Weighted clusters for a Kitaev-type model in a field on the square-octagon lattice, K = (−1, −1), h = 0.6

Spins 1/2 with Pauli matrices σ = (X, Y, Z) sit on the infinite square-octagon lattice (4.8²). Its 2D cell has four sites (A1 to A4), and A3(0,−1) is A3 shifted by (0,−1) cells. Each cell's six bonds form two symmetry classes:
class 1, K₁ = −1: x-bonds A1–A2, A3–A4; y-bonds A1–A4, A2–A3 (making squares)
class 2, K₂ = −1: z-bonds A1–A3(0,−1), A2–A4(1,0) (making dimers)
H = Σ K σᵞᵢσᵞⱼ − h Σ (Xᵢ + Yᵢ + Zᵢ) counts each bond once, with h = 0.6. Here γ is the bond's own axis. Bound the ground-state energy per site, e.

Bounds are rounded outwards (lower ones down, upper ones up), and the levels in the term-by-term sum down. Unless stated otherwise, gaps and percentages come from the printed numbers.

Let k₁, k₂ be the means of ⟨σᵞσᵞ⟩ over each class and m that of ⟨X + Y + Z⟩ over the sites. Then e = −k₁ − 0.5 k₂ − 0.6 m. A symmetry that permutes the bonds' axes permutes X, Y and Z with them, by a rotation that includes time reversal if the permutation is odd. One bond is diagonal in Bell states, with levels 1, 1, −1, −1. X + Y + Z is ±√3. Term by term, e ≥ −(3/2) × 1 − 1.0393 = −2.5393.

Any state bounds e from above. These repeat a unit along the given cell vectors, perhaps with commuting or disjoint gates on top, so that interval arithmetic can evaluate them on the infinite lattice.
optimized unit | repeated by | e ≤
four unentangled spins | (1,0) (0,1) | −1.5392
four spins with 6 commuting gates exp(−iθSᶻSᶻ), one a bond, in local axes | (1,0) (0,1) | −1.6178
one 16-site cluster | (2,0) (1,−2) | −1.6218
one 16-site cluster joined by two 4-site gates | (2,0) (1,−2) | −1.6361

For Anderson's cluster bound, spread one cell's total couplings, −4 for k₁, −2 for k₂ and −2.4 for m, over the matching terms in a cluster, to make an operator W. Averaged over its symmetry copies, ⟨W⟩ = 4e in the ground state, so e ≥ λ/4 for its lowest eigenvalue λ. The weights can be tuned, and other terms added with weights that cancel over equivalent places, since neither changes that average. These are five of 32 clusters tried with tuned weights, each the best trade-off of bound and simplicity in its size range, except IV, picked as a weaker contrast:
I, A1 with its three neighbours and one further site: A1, A3(0,−1), A2, A4, A3
II, A1 with its three neighbours and three further sites: A1, A3(0,−1), A2, A4, A3, A2(−1,0), A4(1,0)
III, a class-1 square with its four neighbours: A1, A2, A3, A4, A1(0,1), A2(−1,0), A3(0,−1), A4(1,0)
IV, an octagon: A1, A2, A4(1,0), A1(1,0), A3(1,−1), A4(1,−1), A2(0,−1), A3(0,−1)
V, A1 with its three neighbours and six further sites: A1, A3(0,−1), A2, A4, A3, A1(0,1), A2(−1,0), A4(1,0), A2(0,−1), A4(0,−1)

The table has certified lower bounds on e, with the number of free weights in brackets. The gap is from a row's best bound to the best trial state's energy, relative to that energy's magnitude, 1.6361.
cluster | sites | bonds by class | equal weights | tuned weights | added one- and two-site terms | added three-site terms | gap | seconds
I | 5 | 4+1 | −1.7890 | −1.7526 (4) | −1.6436 (30) | −1.6426 (72) | 0.40% | 0.8
II | 7 | 4+3 | −1.7115 | −1.7045 (6) | −1.6401 (75) | not run | 0.24% | 5
III | 8 | 4+4 | −1.7000 | −1.6926 (1) | −1.6399 (4) | none free | 0.23% | 0.4
IV | 8 | 4+4 | −1.8361 | none free | −1.7263 (3) | none free | 5.5% | 0.3
V | 10 | 6+4 | −1.7162 | −1.6862 (10) | not run | not run | 3.1% | 5
On III, tuned weights close 12% of the gap from −1.7000, added one- and two-site terms 82% and added three-site terms none. The 7 sites of II beat the 8 of IV by 0.0862.

Number the sites of III from 1 to 8. Each row's terms share its weight evenly.
for | terms | equal weight | mean in a ground state of that W | tuned weight
k₁ | 1–2, 1–4, 2–3, 3–4 | −4 | 0.505 | −4
k₂ | 1–7, 2–8, 3–5, 4–6 | −2 | 0.458 | −2
m | 1, 2, 3, 4 | −1.2 | 1.555 | −1.7
m | 5, 6, 7, 8 | −1.2 | 1.664 | −0.7
Equal weights let m be 1.555 on site 1 but 1.664 on the equivalent site 5. Tuning gives these two terms the weights −0.43 and −0.18, and both means become 1.609 in a mixture of the tuned W's lowest states. With these rounded weights, interval Cholesky factorization proves W ≥ −6.7702, so e ≥ −1.6926.

That optimum still tells apart operators that the lattice makes equivalent. Added terms equalize the sets (a) and (b) in turn, each the best of up to four tried, using two of the three further free weights.
set | added terms | mean just before its turn | weight
(a) | Z₁, Z₂, Z₃, Z₄ | 0.517 | −1.6
(a) | Z₅, Z₆, Z₇, Z₈ | 0.813 | 1.6
(b) | X₁Z₇, X₂Z₈, X₃Z₅, X₄Z₆, Y₁Z₇, Y₂Z₈, Y₃Z₅, Y₄Z₆ | 0.235 | −0.7
(b) | Z₃X₅, Z₄X₆, Z₁X₇, Z₂X₈, Z₃Y₅, Z₄Y₆, Z₁Y₇, Z₂Y₈ | 0.242 | 0.7
The four earlier weights are now −4, −2, −2.2, −0.2. With this rounding, W ≥ −6.5608, so e ≥ −1.6402, a gain of 0.0524. With unrounded weights, the two steps bring 99% and 1% of the gain. The table's −1.6399 comes from a separate certificate, with all four free weights tuned to seven decimals.

The best lower bound is the table's entry for III with added one- and two-site terms, whose certificate isn't printed. So −1.6399 ≤ e ≤ −1.6361, which is 0.0969 to 0.1007 below the unentangled state's −1.5392. Diagonalizing 16 sites with periods (2,0) (0,2) gives an uncertified −1.6368.
uncertified mean | optimum of cluster III | best trial state | difference × coefficient in e
k₁ | 0.4421 | 0.4371 | 0.0050
k₂ | 0.4473 | 0.4356 | 0.0059
m | 1.6236 | 1.6353 | −0.0070
The last column adds up to 0.0039, which differs from cluster III's gap of 0.0038 owing to rounding.

Retuning cluster III, without added terms, at other values of h gives these bounds, beside its uncertified means:
h | e ≥ | k₁ | k₂ | m
0 | −0.8661 | 0.58 | 0.58 | 0.00
0.2 | −1.0800 | 0.51 | 0.59 | 1.37
0.4 | −1.3761 | 0.49 | 0.53 | 1.55
0.8 | −2.0181 | 0.47 | 0.47 | 1.64
1 | −2.3488 | 0.46 | 0.46 | 1.66
1.4 | −3.0194 | 0.44 | 0.44 | 1.69
Used as a trial state at another h, the original ground state has energy e + (−m)(h − 0.6), which can't be below that row's bound. Since e ≤ −1.6361, h = 0.2 gives m ≥ (−1.0800 + 1.6361)/0.4 ≥ 1.390.